Whole electrons as constraints: difluoramine (NHF₂) as the N–F1 bond stretches, (6e, 6o)

The model geometry is Cs, with these bond lengths in Å: each N–F 1.37; N–H 1.03. Angles: F1–N–F2 104°, H–N–F1 101°. From there N–F1 is set to r = 1.37, 2.7, 3.4 and 4.4 Å, the pieces moving rigidly. At each point H is the Coulomb Hamiltonian of 6 electrons in the 6 active orbitals of a singlet CASSCF/cc-pVDZ solution, with 10 inner orbitals kept full. This finite model is defined by its integrals in double precision, and its lower bounds say nothing about the continuum.

The active orbitals are rotated to diagonalize their Löwdin population on one side of the bond, A (F1), assigned to A if that exceeds ½, and made natural within each side. At 4.4 Å, A has orbital 1 of these:
1: F1 2p
2: σ(N–H); N 2p 56%, H 1s 36%
3: σ(N–F2); F2 2p 63%, N 2p 34%
4: N 2p
5: σ*(N–F2); N 2p 50%, F2 2p 30%
6: σ*(N–H); H 1s 56%, N 2p 30%

E(r) is H's lowest singlet eigenvalue, in millihartree (mEh) from −253.862 hartree, and the stretching energy is E(4.4 Å) − E(1.37 Å). Do the density-matrix lower bounds share out fractions of an electron, and what does it buy to forbid that?

Energy bounds are rounded outwards (lower ones down, upper ones up). The gaps and percentages that follow come from the printed numbers.

⟨H⟩ is linear in the one- and two-electron density matrices (the moments), so its minimum under conditions that every state obeys is a lower bound, here certified in interval arithmetic. The minimizing moments are called the optimum. With annihilators a, occupations n = a†a and their total N, ⟨B†B⟩ ≥ 0 for any linear combination B of monomials aa (D), a†a† (Q) or a†a (G). For aaa (T1) or a†aa (T2), the three-electron terms cancel in ⟨B†B + BB†⟩ ≥ 0. The moments are spin-invariant, and obey the sum rules ⟨X(N − 6)⟩ = ⟨XS_z⟩ = 0 for X = 1 or a†a.

A count K, meaning a sum of occupations with integer coefficients, has integer eigenvalues, so ⟨(K − j)(K − j − 1)⟩ ≥ 0 for every whole j. This cut is linear in the moments. It says that if ⟨K⟩ has the fractional part f, then K's variance is at least f(1 − f), where G only asks for 0.

Full CI gives a numerically exact trial state Ψ, and a stretching energy of 70.902 mEh. Each lower bound below is followed by its gap to the trial energy, as a share of that. N_A counts the active electrons on A, and is listed by its mean and variance (rounded and uncertified).
r | E ≤ | N_A in Ψ | E ≥ by DQG | its N_A | E ≥ by DQG+T1+T2 | its N_A
1.37 Å | 0.231 | 1.234, 0.346 | −5.08 (7.5%) | 1.233, 0.343 | 0.093 (0.19%) | 1.234, 0.345
2.7 Å | 68.201 | 1.008, 0.012 | 61.62 (9.3%) | 1.009, 0.013 | 68.111 (0.13%) | 1.008, 0.012
3.4 Å | 70.641 | 1.000, 0.001 | 64.20 (9.1%) | 1.001, 0.001 | 70.581 (0.085%) | 1.000, 0.001
4.4 Å | 71.133 | 1.000, 0.000 | 64.70 (9.1%) | 1.000, 0.000 | 71.078 (0.078%) | 1.000, 0.000
At 4.4 Å neither optimum clearly breaks the cut for N_A, but other counts can still be too sharp.

At 4.4 Å, Ψ has the leading weights |122100⟩ 0.965, |120120⟩ 0.019, |102102⟩ 0.0090, |112101⟩ 0.0016 (digits are occupations), and the mean occupations 1.00, 1.98, 1.96, 1.00, 0.04, 0.02. The DQG optimum has 1.00, 1.97, 1.95, 1.00, 0.05, 0.03. A search over coefficients 0 and ±1 now adds, at first one at a time, cuts that are violated by over 0.001 (n with no arrow counts both spins). Each line describes the optimum under the cuts above it, only the first few are shown, and a sum marked ≈ was taken before rounding. From DQG, each line's cut is the best of up to six tried.

From DQG, where E ≥ 64.70:
K = n₂ + n₃↑ + n₄ + n₅ + n₆ − n₁ has the mean 3.0226 and the variance 0.0134, below 0.0226×0.9774 = 0.0221 (in Ψ, 3.0215 and 0.0211). Imposing ⟨(K − 3)(K − 4)⟩ ≥ 0 gives E ≥ 64.88, with 2.8% of the gap closed.
K = n₁↑ + n₂↑ + n₃↑ + n₄↑ + n₅↓ + n₆↓ − n₂↓ − n₃↓ − n₄↓ − n₅↑ − n₆↑ has the mean 0.500 and the variance 0.238, below 0.500×0.500 = 0.250 (in Ψ, 0.500 and 0.266). Imposing ⟨K(K − 1)⟩ ≥ 0 gives E ≥ 64.98, with 4.4% of the gap closed so far.
K = n₄ + n₅↑ + n₆↑ − n₅↓ has the mean 1.0146 and the variance 0.0130, below 0.0146×0.9854 = 0.0144 (in Ψ, 1.0120 and 0.0144). Imposing ⟨(K − 1)(K − 2)⟩ ≥ 0 gives E ≥ 65.02, with 5.0% of the gap closed so far.

At 2.7 Å, the orbitals are 1 [F1 2p], 2 [σ(N–H)], 3 [σ(N–F2)], 4 [N 2p], 5 [σ*(N–F2)] and 6 [σ*(N–H)], with the first on A. Ψ has the leading weights |122100⟩ 0.953, |120120⟩ 0.019, |222000⟩ 0.0090, |102102⟩ 0.0090, and the mean occupations 1.01, 1.98, 1.96, 0.99, 0.04, 0.02. The DQG optimum has 1.01, 1.97, 1.95, 0.99, 0.05, 0.03.

From DQG, where E ≥ 61.62:
K = n₁↑ + n₂↑ + n₃↑ + n₄↑ + n₅↓ − n₂↓ − n₃↓ − n₄↓ − n₅↑ has the mean 0.5043 and the variance 0.2481, below 0.5043×0.4957 = 0.2500 (in Ψ, 0.5038 and 0.2614). Imposing ⟨K(K − 1)⟩ ≥ 0 gains next to nothing.

The lower bounds after up to 16 such cuts each (at most 12 a round), with the share of each gap that the cut for N_A alone closes, and that all of them close (– if the search found none violated by over 0.001 at the start, or there was no gap):
r | DQG and cuts | N_A alone | all cuts | DQG+T1+T2 and cuts | N_A alone | all cuts
1.37 Å | −5.08 (7.5%) | – | – | 0.093 (0.19%) | – | –
2.7 Å | 61.63 (9.3%) | – | 0.2% | 68.111 (0.13%) | – | –
3.4 Å | 64.40 (8.8%) | – | 3.1% | 70.581 (0.085%) | – | –
4.4 Å | 65.02 (8.6%) | – | 5.0% | 71.078 (0.078%) | – | –

At 4.4 Å, DQG with cuts (3.5 s, the whole search included) is still looser than DQG+T1+T2 without (2.2 s). In this orbital space the stretching energy is at least 64.70 − 0.231 = 64.469 mEh by DQG, and at least 71.078 − 0.231 = 70.847 by DQG+T1+T2.